Is there a gap in a qutrit chain with the moves 020 ↔ 200 and 122 ↔ 212?

Each site of an infinite chain has the states |0⟩, |1⟩, |2⟩, and H = Σhᵢ, where hᵢ acts on 3 consecutive sites as 3P₁ + 3P₂ + (1/2)P₃, with orthogonal projectors on
P₁: |020⟩ − |200⟩
P₂: |122⟩ − |212⟩
P₃: the span of |011⟩, |120⟩
Bound Δ, the infimum of the positive spectrum over all finite defects and domain walls between zero-energy states.

Lower bounds on the levels εₘ are rounded down.

The moves conserve the counts N(1) and N(2). Up to period 3, the repeating patterns on which no term acts are 0, 1, 2, 01, 001, 021, 022 and 112.

On 4 sites, h₁+h₂ splits the strings on which it acts into connected classes:
0011 (and 9 more with this spectrum): 1/2
0020 0200 2000 (and 1 more with this spectrum): [[3,−3,0], [−3,6,−3], [0,−3,3]]/2, eigenvalues 0, 3/2, 9/2
0122 0212 (and 5 more with this spectrum): [[3,−3], [−3,3]]/2, eigenvalues 0, 3
1020 1200 (and 1 more with this spectrum): [[3,−3], [−3,4]]/2, characteristic polynomial 4x² − 14x + 3, eigenvalues (7 − √37)/4, (7 + √37)/4

On 5 sites, h₁+h₂+h₃ has these lowest classes:
00011 (and 34 more with this spectrum): 1/2
00020 00200 02000 20000 (and 1 more with this spectrum): [[3,−3,0,0], [−3,6,−3,0], [0,−3,6,−3], [0,0,−3,3]]/2, characteristic polynomial x(x − 3)(2x² − 12x + 9), eigenvalues 0, (6 − 3√2)/2, 3, (6 + 3√2)/2
01020 01200 (and 8 more with this spectrum): [[3,−3], [−3,4]]/2, characteristic polynomial 4x² − 14x + 3, eigenvalues (7 − √37)/4, (7 + √37)/4
02011 20011: [[4,−3], [−3,4]]/2, eigenvalues 1/2, 7/2
02020 02200 20020 20200 22000 (and 1 more with this spectrum): [[6,−3,−3,0,0], [−3,3,0,0,0], [−3,0,6,−3,0], [0,0,−3,6,−3], [0,0,0,−3,3]]/2, characteristic polynomial x(4x² − 18x + 9)(4x² − 30x + 45), eigenvalues 0, (9 − 3√5)/4, (15 − 3√5)/4, (9 + 3√5)/4, (15 + 3√5)/4
10020 10200 12000 (and 1 more with this spectrum): [[3,−3,0], [−3,6,−3], [0,−3,4]]/2, characteristic polynomial 8x³ − 52x² + 72x − 9, eigenvalues 0.139, 1.77, 4.59
12020 12200 21020 21200: [[4,−3,0,0], [−3,6,0,−3], [0,0,3,−3], [0,−3,−3,7]]/2, characteristic polynomial (4x² − 14x + 3)(2x² − 13x + 12), eigenvalues (7 − √37)/4, (13 − √73)/4, (7 + √37)/4, (13 + √73)/4

Lower bounds. Let εₘ be the least nonzero level of m consecutive terms with open ends. Terms more than 2 apart commute, so their products are ≥ 0, and ‖h‖ ≤ 3. Squaring the block and adding its translates, as Knabe did, then gives Δ ≥ (mεₘ − 2² × 3)/(m − 2), which no length below makes positive. A semidefinite program also looks for a γ for which H² − γH splits into positive m-term pieces and positive distant products, so Δ ≥ γ.
m | largest matrix | εₘ ≥ | in the class of | unknowns in the program | γ | seconds
3 | 5 | 0.1385 | 10020 | 28 | fails (≈ −1.9) | 0.04
4 | 9 | 0.0691 | 011222 | 148 | fails (≈ −1.3) | 0.1
5 | 14 | 0.0341 | 0112222 | – | not run | 0.1
6 | 28 | 0.0203 | 01122222 | – | not run | 0.3

Upper bounds. H maps a finite defect in such patterns only to other shapes and positions of it, and any positive level among these is at least Δ (z is the Bloch phase per step, tried at ±1). A search of hundreds of defects for low levels gave these examples:
- …111 22 111… and …111 212 111… form a closed class, which stays in place. On it 2H = [[3,−3], [−3,3]]. Here there is 1 zero mode, and the next level is 3.
- …000 111… cannot move. On it H = 1/2.
- …000 2 000… only hops, in steps of 1. On it 2H = 6 − 3z − 3z⁻¹. Its rank is 0 at z = 1 but 1 at z = −1. So a band rises continuously from zero, as about 1.5 times the squared change in wave number.

Hence Δ = 0, and no block of any length could give a positive bound.